Bounds on ground-state correlations in the Hubbard model of polypentalene ladder

An infinite chain of C3H units is modelled by one π orbital on each of the sites A, B, C (carbon). Each cell's bonds, with the far end's cell offset in brackets, are of three types:
  α: A–C, C–B(1), with t = 2.4
  β: B–A(1), with t = 2.4
  γ: A–B, with t = 2.2
Coordination numbers are 3 for A and B, and 2 for C.

  H = −Σ_bonds t T_ij + Σ_sites (U/2) q_i²,

with T_ij = Σ_σ (c†_iσ c_jσ + h.c.) and q_i = n_i − 1. Here U = 8. Energies are in eV. There is n = 1 electron per site, and e is the ground-state energy per site. What can be proved about ⟨q(C0)²⟩ and ⟨S(B0)·S(A1)⟩, with S_i the spin at i, and about other local means, in any ground state averaged over the translations and point symmetries of H? Sites are named by position, so B1 is site B of cell 1.

Bounds and proved ranges are rounded outwards (lower ends down, upper ends up). Percentages and ratios come from the printed numbers.

Averaging also over spin rotations changes none of the means bounded here. The state's expectation values (moments) have the given density, and obey four more kinds of constraint. Minimizing and maximizing a mean over all symmetric moments that do so is a semidefinite program, whose dual certifies the range.

Positivity: ⟨O†O⟩ ≥ 0 for every O on one bond, and for all linear combinations of the following. Operators are taken from windows: those of radius 0 to 2, counted in bonds, around the sites A0 C0 hold 2, 5 and 10 sites. The largest supplies c_i; b_i. That of radius 1 supplies S_i; {n_i, n_i²}; c_i c_i; c†_i c_j; c_i c_j; ñ_i c_j; S_i c_j; c†_i c_j c_j; S_i S_j; S_i b_j. Here a pair i, j is a bond; ñ_i = n_i − 1; b_iσ = (2n_i,−σ − 1)c_iσ. Adjoints and all spin components are included. Positivity is also imposed for all O on the sites A0 C0 B1, B0 A1 C1, A0 B0 C0 and A0 B0 A1. These involve 801 moments and give e ≥ −1.993.

Energy: a ground state lies below every trial state. Uncorrelated sites, filled at random so as to minimize just the on-site terms, have energy 0. A Hartree–Fock state in a quadrupled cell (local spins up to 0.34, hardly any net spin) gives e ≤ −1.516. Matrix-product states of bond dimension 16, 40 and 100 give e ≤ −1.684, −1.730 and −1.746. So the moments' energy is held below −1.746.

Stationarity: ⟨[H, O]⟩ = 0 for every number-conserving O. A search among O of low degree gave 36 independent equations with no new moments, raising the bound to −1.986. Of five simple examples, the three most violated without stationarity follow. We write P_ij = c†_i↑ c†_i↓ c_j↓ c_j↑ + h.c., X_ij = Σ_σ (c†_iσ c_jσ + h.c.)(n_i,−σ − ½), Y_ij = Σ_σ (c†_iσ c_jσ + h.c.)(n_i,−σ − n_j,−σ)², S_ij = ½ c†_i σ c_j + h.c. (σ being the Pauli matrices) and R_kij = c†_k↑ c†_k↓ (c_i↓ c_j↑ + c_j↓ c_i↑) + h.c.
O = Σ_σ (n_i,−σ − ½) c†_iσ c_jσ − h.c., with i = C1, j = A1, gives after merging equivalent terms
  −2.4 + 4.8⟨q(C1)²⟩ − 2.4⟨q(A1) q(C1)⟩ + 9.6⟨S(A1)·S(C1)⟩ + 4.8⟨P(A1,C1)⟩ + 4⟨Y(A1,C1)⟩ + 2.2⟨X(C1,B1)⟩ + 2.4⟨X(C1,B0)⟩ − 1.2⟨q(C1) T(A1,B2)⟩ + 4.8⟨S(C1)·S(A1,B2)⟩ + 2.4⟨R(C1,A1,B2)⟩ = 0.
From the best trial state's unrounded means these terms are about −2.40, 1.20, 0.23, −2.53, 0.45, 3.20, 0.02, 0.09, 0.25, −1.02 and 0.49, with sum −0.02. Without stationarity, the moments found at the lowest and highest ⟨q(C0)²⟩ make it −3.62 and 2.91.
O = Σ_σ (n_i,−σ − ½) c†_iσ c_jσ − h.c., with i = A1, j = C1, gives after merging equivalent terms
  −2.4 + 4.8⟨q(A1)²⟩ − 2.4⟨q(A1) q(C1)⟩ + 9.6⟨S(A1)·S(C1)⟩ + 4.8⟨P(A1,C1)⟩ + 4⟨Y(A1,C1)⟩ + 2.4⟨X(A1,B2)⟩ − 1.1⟨q(A1) T(B1,C1)⟩ + 4.4⟨S(A1)·S(B1,C1)⟩ + 2.2⟨R(A1,B1,C1)⟩ − 1.2⟨q(A1) T(B0,C1)⟩ + 4.8⟨S(A1)·S(B0,C1)⟩ + 2.4⟨R(A1,B0,C1)⟩ = 0.
From the best trial state's unrounded means these terms are about −2.400, 1.334, 0.227, −2.534, 0.450, 3.205, 0.084, 0.141, −0.578, 0.284, 0.230, −0.926 and 0.463, with sum −0.020. Without stationarity, the moments found at the lowest and highest ⟨q(C0)²⟩ make it −2.33 and 1.09.
O = Σ_σ (n_i,−σ − ½) c†_iσ c_jσ − h.c., with i = B1, j = A1, gives after merging equivalent terms
  −2.2 + 4.4⟨q(A1)²⟩ − 2.2⟨q(A1) q(B1)⟩ + 8.8⟨S(A1)·S(B1)⟩ + 4.4⟨P(A1,B1)⟩ + 4⟨Y(A1,B1)⟩ + 2.4⟨X(B1,C1)⟩ + 2.4⟨X(A1,A2)⟩ − 1.2⟨q(B1) T(A1,A2)⟩ + 4.8⟨S(B1)·S(A1,A2)⟩ + 2.4⟨R(B1,A1,A2)⟩ − 1.2⟨q(B1) T(C0,A1)⟩ + 4.8⟨S(B1)·S(C0,A1)⟩ + 2.4⟨R(B1,C0,A1)⟩ = 0.
From the best trial state's unrounded means these terms are about −2.200, 1.223, 0.088, −0.666, 0.170, 1.533, 0.097, 0.086, 0.143, −0.596, 0.287, 0.154, −0.630 and 0.310, with sum −0.001. Without stationarity, the moments found at the lowest and highest ⟨q(C0)²⟩ make it −0.21 and −0.15.

Stability: the state is a ground state of H − μN for some chemical potential μ, so ⟨O†[H − μN, O]⟩ ≥ 0. This is imposed for linear combinations of one-site operators from the window of radius 1. Since μ is unknown, they have to conserve N. For Hermitian O it is the sum rule ⟨[O, [H, O]]⟩ ≥ 0:
  O = q(C0) gives 4.8⟨T(A0,C0)⟩ ≥ 0.

The table has the proved ranges as constraints are added, and then as some are weakened again.
constraints | ⟨q(C0)²⟩ | ⟨S(B0)·S(A1)⟩ | seconds
single bonds and energy | 0.000 to 0.949 | −0.734 to 0.239 | 0.3
positivity and energy | 0.069 to 0.500 | −0.493 to 0.127 | 7
+ stationarity | 0.140 to 0.404 | −0.443 to 0.113 | 7
+ stability | 0.140 to 0.404 | −0.443 to 0.113 | 7
all four, with the mean-field ceiling −1.516 | 0.085 to 0.492 | −0.520 to 0.168 | 7
no energy ceiling | 0.000 to 1.000 | −0.622 to 0.250 | 6
no energy ceiling and no stability | 0.000 to 1.000 | −0.622 to 0.250 | 6
For ⟨q(C0)²⟩, stationarity narrows the range by 39%. With no ceiling it is 3.8 times as wide. For ⟨S(B0)·S(A1)⟩, stationarity narrows the range by 10%. With no ceiling it is 1.6 times as wide.

With all constraints, the proved ranges are these, beside uncertified values.
mean | bonds apart | proved range | best trial state | mean field
⟨q(C0)⟩ | 0 | −0.123 to 0.100 | 0.004 | 0.009
⟨q(A0)⟩ | 0 | −0.050 to 0.062 | −0.002 | −0.004
⟨q(C0)²⟩ | 0 | 0.140 to 0.404 | 0.249 | 0.274
⟨q(A0)²⟩ | 0 | 0.207 to 0.408 | 0.278 | 0.309
⟨T(A0,B0)⟩ | 1 | 0.177 to 1.212 | 0.592 | 0.592
⟨T(A0,C0)⟩ | 1 | 0.690 to 1.246 | 1.019 | 0.967
⟨T(B0,A1)⟩ | 1 | 0.319 to 1.357 | 0.945 | 0.907
⟨S(B0)·S(A1)⟩ | 1 | −0.443 to 0.113 | −0.222 | −0.165
⟨S(A0)·S(C0)⟩ | 1 | −0.384 to −0.054 | −0.264 | −0.189
⟨S(A0)·S(B0)⟩ | 1 | −0.424 to 0.129 | −0.076 | −0.066
⟨S(A0)·S(B1)⟩ | 2 | −0.301 to 0.174 | 0.063 | 0.090
⟨S(B0)·S(C0)⟩ | 2 | −0.437 to 0.180 | 0.010 | 0.019
⟨q(A0) q(C0)⟩ | 1 | −0.183 to −0.017 | −0.095 | −0.118
⟨q(A0) q(B0)⟩ | 1 | −0.211 to 0.113 | −0.040 | −0.052
⟨q(B0) q(A1)⟩ | 1 | −0.220 to 0.074 | −0.083 | −0.105
⟨P(B0,A1)⟩ | 1 | −0.060 to 0.201 | 0.083 | 0.105

The sign of the spin correlation is antiferromagnetic for ⟨S(A0)·S(C0)⟩, and left open for ⟨S(B0)·S(A1)⟩, ⟨S(A0)·S(B0)⟩, ⟨S(A0)·S(B1)⟩ and ⟨S(B0)·S(C0)⟩. The ranges exclude none of the mean-field values. The energy itself is known to 14% of the 1.746 gained over the uncorrelated sites: −1.986 ≤ e ≤ −1.746 eV.